The fourth gap of the optical superlattice 6 cos 4x + 6 cos 6x

An atom on the infinite line has H = −d²/dx² + V with V = 6 cos 4x + 6 cos 6x, of period π, in recoil units. Bound the gap between bands 4 and 5.

Bounds are rounded outwards (lower ones down, upper ones up). Percentages, and bounds on the gap for this V, come from the printed numbers.

V is even, so by Floquet theory gap n lies between the levels aₙ and bₙ that grow out of cos nx and sin nx. Here they are a₄ and b₄, of period π. Subdividing the period proves V ≥ v = −9.81, against −12 from the amplitudes alone.

a₄ is the third level among 1, cos 2x, cos 4x, …, where
V × 1 = 6 cos 4x + 6 cos 6x
V cos 2x = 3 cos 2x + 3 cos 4x + 3 cos 6x + 3 cos 8x
V cos 4x = 3 + 3 cos 2x + 3 cos 8x + 3 cos 10x
V cos 6x = 3 + 3 cos 2x + 3 cos 10x + 3 cos 12x
V cos 8x = 3 cos 2x + 3 cos 4x + 3 cos 12x + 3 cos 14x
Twice the mean of f(H − E)g, for f and g up to cos 8x, is the matrix

  [−2E, 0, 6, 6, 0]
  [0, 7 − E, 3, 3, 3]
  [6, 3, 16 − E, 0, 3]
  [6, 3, 0, 36 − E, 0]
  [0, 3, 3, 0, 64 − E]

At E = 17.42 its pivots in Gaussian elimination (exact in sign) are −34.8, −10.4, 0.477, 12.9 and −0.112. As three are negative, min–max gives a₄ < 17.42. On the omitted waves H − E ≥ q² + v − E, where q ≥ 10 is the wave number. So the Schur complement is at least the matrix minus Σ uuᵀ/(q² + v − E), with u each wave's column of couplings. For the lower bound take E = 17.325:

omitted | u | denominator
cos 10x | (0, 0, 3, 3, 0) | 100 − 9.81 − 17.325 = 72.865
cos 12x | (0, 0, 0, 3, 3) | 144 − 9.81 − 17.325 = 116.865
cos 14x | (0, 0, 0, 0, 3) | 196 − 9.81 − 17.325 = 168.865

The entries that change are
(3, 3): −1.325 − 9/72.865 ≈ −1.448516
(3, 4): 0 − 9/72.865 ≈ −0.123516
(4, 4): 18.675 − 9/72.865 − 9/116.865 ≈ 18.474472
(4, 5): 0 − 9/116.865 ≈ −0.077012
(5, 5): 46.675 − 9/116.865 − 9/168.865 ≈ 46.544691

The pivots become −34.7, −10.3, 0.462, 13.5 and 0.0599. As only two are negative, a₄ ≥ 17.325.

b₄ is the second level among sin 2x, sin 4x, sin 6x, …, where
V sin 2x = −3 sin 2x − 3 sin 4x + 3 sin 6x + 3 sin 8x
V sin 4x = −3 sin 2x + 3 sin 8x + 3 sin 10x
V sin 6x = 3 sin 2x + 3 sin 10x + 3 sin 12x
V sin 8x = 3 sin 2x + 3 sin 4x + 3 sin 12x + 3 sin 14x
V sin 10x = 3 sin 4x + 3 sin 6x + 3 sin 14x + 3 sin 16x
Up to sin 10x the matrix is

  [1 − E, −3, 3, 3, 0]
  [−3, 16 − E, 0, 3, 3]
  [3, 0, 36 − E, 0, 3]
  [3, 3, 0, 64 − E, 0]
  [0, 3, 3, 0, 100 − E]

At E = 16.333 its pivots are −15.3, 0.254, 18.9, 23.3 and −0.209. As two are negative, b₄ < 16.333. For the lower bound take E = 16.332:

omitted | u | denominator
sin 12x | (0, 0, 3, 3, 0) | 144 − 9.81 − 16.332 = 117.858
sin 14x | (0, 0, 0, 3, 3) | 196 − 9.81 − 16.332 = 169.858
sin 16x | (0, 0, 0, 0, 3) | 256 − 9.81 − 16.332 = 229.858

The entries that change are
(3, 3): 19.668 − 9/117.858 ≈ 19.5916
(3, 4): 0 − 9/117.858 ≈ −0.0764
(4, 4): 47.668 − 9/117.858 − 9/169.858 ≈ 47.5387
(4, 5): 0 − 9/169.858 ≈ −0.0530
(5, 5): 83.668 − 9/169.858 − 9/229.858 ≈ 83.5759

The pivots become −15.3, 0.255, 18.8, 23.3 and 0.201. As only one is negative, b₄ ≥ 16.332.

So 0.992 ≤ a₄ − b₄ ≤ 1.088. With other numbers of waves in each sector:

waves | b₄ | a₄ | uncertainty/gap | time
3 | [16.28, 16.57] | [17.10, 17.84] | 103% | 2 ms
4 | [16.31, 16.45] | [17.25, 17.69] | 58% | 2 ms
5 | [16.33226, 16.33273] | [17.325, 17.420] | 9.5% | 2 ms
6 | [16.33226, 16.33272] | [17.3359, 17.3385] | 0.30% | 2 ms
7 | [16.332290, 16.332342] | [17.33607, 17.33672] | 0.070% | 3 ms
8 | [16.33229246, 16.33229265] | [17.336108, 17.336140] | 0.0032% | 2 ms
9 | [16.33229246, 16.33229256] | [17.3361099, 17.3361110] | 0.00012% | 2 ms

The gap therefore lies in [1.00381734, 1.00381854]. Against a₄ ≈ 17.33611, the upper bound from five waves, 17.41937, is 0.08326 too high and the lower one, 17.32534, is 0.01077 too low. Using the smallest denominator throughout would leave it 0.01230 too low. Aronszajn's projection of V − v on the same waves leaves it 0.00642 too low.

Perturbatively, a₄ − b₄ is about twice the amplitude for scattering from wave number −4 to 4. Keeping only forward steps:
−4 → 0 → 4: 3×3/16 ≈ 0.563
Twice that is about 1.13, which is 1.13 times the true value.

Changing one amplitude:

amplitude of cos 6x | a₄ − b₄
−6 | [1.00, 1.01]
0 | [1.06, 1.07]
3 | [1.04, 1.05]
6 | [1.00, 1.01]
12 | [0.829, 0.830]
18 | [0.569, 0.570]